Moment hierarchy for the mixed-spin (5/2, 3/2) Heisenberg model on a modulated square lattice, J = (−1, 1, 0.5)

Spins 5/2 (A sites) and 3/2 (B sites) sit on an infinite square lattice with a periodic pattern of couplings. Its 2D cell has five sites (A1 to A4, B), and B(−1,0) is B shifted by (−1,0) cells. Each cell's ten bonds form three symmetry classes:
class 1, J₁ = −1: A1–A4, A2–A3 (making dimers)
class 2, J₂ = 1: A1–B(−1,0), A2–B, A3–B(0,1), A4–B (making four-arm stars)
class 3, J₃ = 0.5: A1–A2, A1–A3(−1,0), A2–A4(0,1), A3–A4(1,1) (making squares)
H = Σ J Sᵢ·Sⱼ counts each bond once, with ħ = 1. Bound the ground-state energy per site, e.

Bounds and proved ranges are rounded outwards (lower ends down, upper ends up). Gaps and percentages come from the printed numbers.

Let c₁, c₂, c₃ be the means of ⟨S·S⟩ over each class. Then e = −0.4 c₁ + 0.8 c₂ + 0.4 c₃. Adding angular momenta shows −c₁ ≥ −25/4 on a bond, c₂ + 2c₃ ≥ −75/4 on a three-arm star (A1, B(−1,0), A2, A3(−1,0)) and 4c₂ ≥ −33/2 on a four-arm star (B, A2, A4, A1(1,0), A3(0,−1)). Multiplying by 0.4, 0.2 and 0.15 and summing gives e ≥ −8.7250.

Any state bounds e from above. These repeat a unit along the given cell vectors, perhaps with commuting or disjoint gates on top, so that interval arithmetic can evaluate them on the infinite lattice.
optimized unit | repeated by | e ≤
20 unentangled spins | (2,0) (0,2) | −5.6 + 10⁻⁶
ten spins with 20 commuting gates exp(−iθSᶻSᶻ), one a bond, in local axes | (1,0) (0,2) | −5.8589
three 6-site and one 2-site cluster | (2,0) (0,2) | −5.7091
three 6-site and one 2-site cluster joined by nine 2-site gates | (2,0) (1,−2) | −5.8270

The matrix ⟨P†Q⟩ over any list of operators is positive semidefinite in every state. A ground state averaged over symmetries keeps its energy, so entries can be equated under translations and 4 point operations, and many vanish or coincide by spin symmetries and time reversal. Optimizing over the remaining entries, or moments, is a semidefinite program, whose dual certificate is verified in interval arithmetic. Lists are centred on A1 and B, with 1 included, and reach is the sum of an operator's sites' distances from the centre, in bonds. For example, with A1, A4, B(−1,0) as sites 0 to 2, the matrix's real part, summed over components, includes
P \ Q | S₀ | S₁ | S₂ | iS₀×S₁ | iS₀×S₂
S₀ | 35/4 | c₁ | c₂ | −c₁ | −c₂
S₁ | c₁ | 35/4 | ⟨S₁·S₂⟩ | c₁ | 0
S₂ | c₂ | ⟨S₁·S₂⟩ | 15/4 | 0 | c₂
iS₀×S₁ | −c₁ | c₁ | 0 | 1225/16 − c₁ − ⟨(S₀·S₁)²⟩ | (35/4)⟨S₁·S₂⟩ − Re⟨(S₀·S₁)(S₀·S₂)⟩
iS₀×S₂ | −c₂ | 0 | c₂ | (35/4)⟨S₁·S₂⟩ − Re⟨(S₀·S₁)(S₀·S₂)⟩ | 525/16 − c₂ − ⟨(S₀·S₂)²⟩

rung | operators added (how many at each centre) | moments | e ≥ | relative gap to −5.8589 | uncertified c₁, c₂, c₃ | seconds
1 | Sᵢ to reach 1 (5+5) | 9 | −8.3667 | 43% | 7.32, −3.14, −7.32 | <0.1
2 | Sᵢ to reach 3 (25+25) | 63 | −8.0074 | 37% | 8.11, −2.52, −6.88 | <0.1
3 | Sᵢ·Sⱼ on bonds to reach 3 (16+16) | 129 | −8.0074 | 37% | 8.11, −2.52, −6.88 | <0.1
4 | Sᵢ×Sⱼ on bonds to reach 5 (36+36) | 433 | −6.2867 | 7.3% | 5.43, −2.16, −5.97 | 0.1
5 | rank-2 SᵢSⱼ on bonds to reach 3 (16+16) | 433 | −6.2867 | 7.3% | 5.43, −2.16, −5.97 | 0.2
6 | products of spins two steps apart to reach 2 (42+42) | 1145 | −6.2328 | 6.4% | 5.30, −2.13, −6.03 | 0.9
7 | three-spin products to reach 2 (24+24) | 1281 | −6.1778 | 5.4% | 5.32, −2.08, −5.97 | 2
8 | Sᵢ×Sⱼ on bonds to reach 7 (64+64); products of spins two steps apart to reach 4 (138+138); three-spin products to reach 3 (72+72) | 4282 | −6.1216 | 4.5% | 5.35, −2.01, −5.93 | 26
Rank 2 is the symmetric traceless part of the tensor product, and pairs two steps apart get all three products. Three-spin products live on connected triples, as Sᵢ(Sⱼ·Sₖ) and Sᵢ·(Sⱼ×Sₖ). The levels of a bond require −c₁ ≥ −6.25, but rungs 1, 2 and 3 have −7.32, −8.11 and −8.11. Rung 4 has −5.43.

Starting from rung 7's −6.1778, each group of operators is either dropped or extended by one shell, and the extensions' gains were used to choose rung 8:
operators | e ≥ if dropped | next reach (how many) | moments | e ≥ if extended
Sᵢ | −6.3673 | 4 (41+41) | 1686 | −6.1707
Sᵢ·Sⱼ on bonds | −6.2151 | 5 (36+36) | 1520 | −6.1753
Sᵢ×Sⱼ on bonds | −6.4497 | 7 (64+64) | 1927 | −6.1604
rank-2 SᵢSⱼ on bonds | −6.1778 | 5 (36+36) | 1520 | −6.1778
products of spins two steps apart | −6.2254 | 4 (138+138) | 2617 | −6.1554
three-spin products | −6.2328 | 3 (72+72) | 2220 | −6.1495
Dropping Sᵢ×Sⱼ on bonds costs most, 0.2719 or 85% of that rung's gap. Of the extensions that were run, that of three-spin products gains most, 0.0283 or 8.9% of that rung's gap.

Rung 8 raises the −8.7250 worked out above to −6.1216, with a separate certificate that isn't printed. So −6.1216 ≤ e ≤ −5.8589, which is 0.2589 to 0.5216 below the unentangled state's −5.6. Minimizing and maximizing a mean under rung 7 and e ≤ −5.8589 bounds it too.
symmetry-averaged mean | rung 8, uncertified | best trial state | proved range
c₁ | 5.349 | 5.756 | 2.702 to 6.240
c₂ | −2.014 | −1.749 | −3.068 to −0.977
c₃ | −5.928 | −5.392 | −7.168 to −3.374
S·S on A1–B (2 steps) | −0.251 | not run | −1.681 to 1.799
S·S on A1–A2(−1,0) (2 steps) | −3.763 | not run | −6.083 to 0.837
S·S on A1–A1(1,0) (3 steps) | 4.940 | not run | ≥ 0.171
S·S on A1–A1(0,1) (3 steps) | 3.720 | not run | not run
S·S on A1–A2(0,1) (4 steps) | −4.173 | not run | not run

At other values of J₂, rung 7 and a state with commuting gates, its repeating unit and angles chosen afresh for each row, give these bounds, beside the rung's uncertified means:
J₂ | e ≥ | e ≤ | relative gap | c₁ | c₂ | c₃ | S·S on A1–B
0.25 | −5.2855 | −5.1667 | 2.3% | 6.05 | −0.68 | −6.83 | −0.18
0.5 | −5.4869 | −5.3170 | 3.2% | 5.88 | −1.31 | −6.53 | −0.30
0.75 | −5.7951 | −5.5473 | 4.5% | 5.63 | −1.74 | −6.24 | −0.29
1.25 | −6.6246 | −6.2449 | 6.1% | 4.98 | −2.39 | −5.61 | −0.20
1.5 | −7.1331 | −6.6990 | 6.5% | 4.63 | −2.69 | −5.12 | −0.22
2 | −8.3270 | −7.9061 | 5.3% | 3.98 | −3.26 | −3.81 | −0.40